Li²⁺ in a spherical cavity: local-energy bounds

In atomic units, H = −½∇² − 3/r acts in the 3D continuum region r < 6, with ψ = 0 at r = 6. Bound E, the lowest level with ℓ = 3, from both sides. Levels are counted within that sector.

Bounds, including intermediate ones, are rounded outwards (lower ones down, upper ones up). Gaps and shortfalls come from the printed numbers.

Removing the wall at r = 6 lowers every level, to the Coulomb level n = 3 + 1 = 4, so E ≥ −3²/(2·4²) ≥ −0.2813. A share 0.64 of the kinetic energy holds −3/r above its level n = 4, −(9/32)/0.64. The other 0.36 sees the empty cavity, whose lowest level exceeds 0.6782, so E ≥ 0.36·0.6782 − (9/32)/0.64 ≥ −0.1954. The tangent 3/r ≤ (147/32)/r² + 24/49 turns the empty cavity's Bessel order 7/2 into 7/4. That function's first positive zero exceeds 4.816, so E ≥ 4.816²/72 − 24/49 ≥ −0.1677.

Put r = 6x and write the radial function as r³ f(x). On 0 < x < 1,
  Hf = [−x f″ − 8f′ − 36f]/(72x).
The boundary condition is f(1) = 0. If f > 0 inside, E lies between the extremes of the local energy e = Hf/f (Barta). For e to stay finite, f needs f′(0) = −(9/2)f(0) (the cusp) and f″(1) = −8f′(1).

For f = a₀ + a₁x + a₂x² + a₃x³ that means 9a₀ + 2a₁ = 0, a₀ + a₁ + a₂ + a₃ = 0 and 4a₁ + 9a₂ + 15a₃ = 0, so f = 4 − 18x + 23x² − 9x³ = (1 − x)(4 − 14x + 9x²). It has a zero between 0 and 1/2, since f(1/2) = −3/8, and gives no bound.

Degree 5 allows:
  f = (1 − x)(38 − 133x + 195x² − 135x³ + 36x⁴) = 38 − 171x + 328x² − 330x³ + 171x⁴ − 36x⁵,
  f′ = −171 + 656x − 990x² + 684x³ − 180x⁴,
  f″ = 656 − 1980x + 2052x² − 720x³,
  72x·Hf = 252x − 1908x² + 4356x³ − 3996x⁴ + 1296x⁵,
  e = (7 − 46x + 75x² − 36x³)/(76 − 266x + 390x² − 270x³ + 72x⁴).
Expand both polynomials in x^j(1 − x)^(4 − j):
j | numerator | denominator | ratio
0 | 7 | 76 | 0.092
1 | −18 | 38 | −0.474
2 | −21 | 48 | −0.438
3 | 4 | 16 | 0.250
4 | 0 | 2 | 0.000
The denominators are positive, so f has no other zero and e is a weighted mean of the ratios. Rows 1 and 3 prove −0.474 ≤ E ≤ 0.250. Subdivision sharpens that to −0.177 ≤ E ≤ 0.093, with e least near x = 0.59.

Degree 7 does better:
  f = (1 − x)(40 − 140x + 238x² − 252x³ + 171x⁴ − 68x⁵ + 12x⁶) = 40 − 180x + 378x² − 490x³ + 423x⁴ − 239x⁵ + 80x⁶ − 12x⁷,
  f′ = −180 + 756x − 1470x² + 1692x³ − 1195x⁴ + 480x⁵ − 84x⁶,
  f″ = 756 − 2940x + 5076x² − 4780x³ + 2400x⁴ − 504x⁵,
  72x·Hf = −324x + 1092x² − 972x³ − 888x⁴ + 2364x⁵ − 1704x⁶ + 432x⁷,
  e = (−27 + 64x − 17x² − 91x³ + 106x⁴ − 36x⁵)/(240 − 840x + 1428x² − 1512x³ + 1026x⁴ − 408x⁵ + 72x⁶).
Expand both polynomials in x^j(1 − x)^(6 − j):
j | numerator | denominator | ratio
0 | −27 | 240 | −0.1125
1 | −98 | 600 | −0.1633
2 | −102 | 828 | −0.1232
3 | −59 | 600 | −0.0983
4 | −34 | 258 | −0.1318
5 | −7 | 60 | −0.1167
6 | −1 | 6 | −0.1667
Rows 6 and 3 prove −0.1667 ≤ E ≤ −0.0983. Subdivision sharpens that to −0.1667 ≤ E ≤ −0.1125, with e least at x = 1.

The next level in the sector is Δ ≈ 0.665 higher. Polynomials fitted to flatten e about a numerical solution's energy, checked exactly, give:
degree | lower | upper | gap/Δ | seconds
5 | −0.24 | 0.03 | 0.41 | 0.008
7 | −0.1288 | −0.1210 | 0.012 | 0.01
9 | −0.125049 | −0.124950 | 1.5e-4 | 0.01
11 | −0.12500038 | −0.12499961 | 1.2e-6 | 0.02
14 | −0.12500000013 | −0.12499999987 | 3.9e-10 | 0.03

At E ≈ −0.1250 the eigenfunction's series begins 1 − 4.5x + 9.5x² − 12.8x³ + 12.4x⁴ − 9.34x⁵, and f/40 begins 1 − 4.5x + 9.45x² − 12.3x³ + 10.6x⁴ − 5.98x⁵. The printed f of degree 7 has ⟨r⟩ ≈ 3.700, against 3.696 for the eigenfunction (both uncertified). Its bounds are 0.082 Δ apart, while its mean energy is only 1.6e-5 Δ above E (from unrounded values). The comparison bounds fall short of the best upper bound by 0.24 Δ (free atom), 0.11 Δ (shared kinetic energy) and 0.064 Δ (inverse-square tangent).

Local-energy bounds on the lowest level at four values of ℓ:
ℓ | lower | upper
0 | −4.50001 | −4.49999
1 | −1.12478 | −1.12477
2 | −0.47102 | −0.47101
3 | −0.12501 | −0.12499
So E lies above the lowest levels of ℓ = 0, 1 and 2.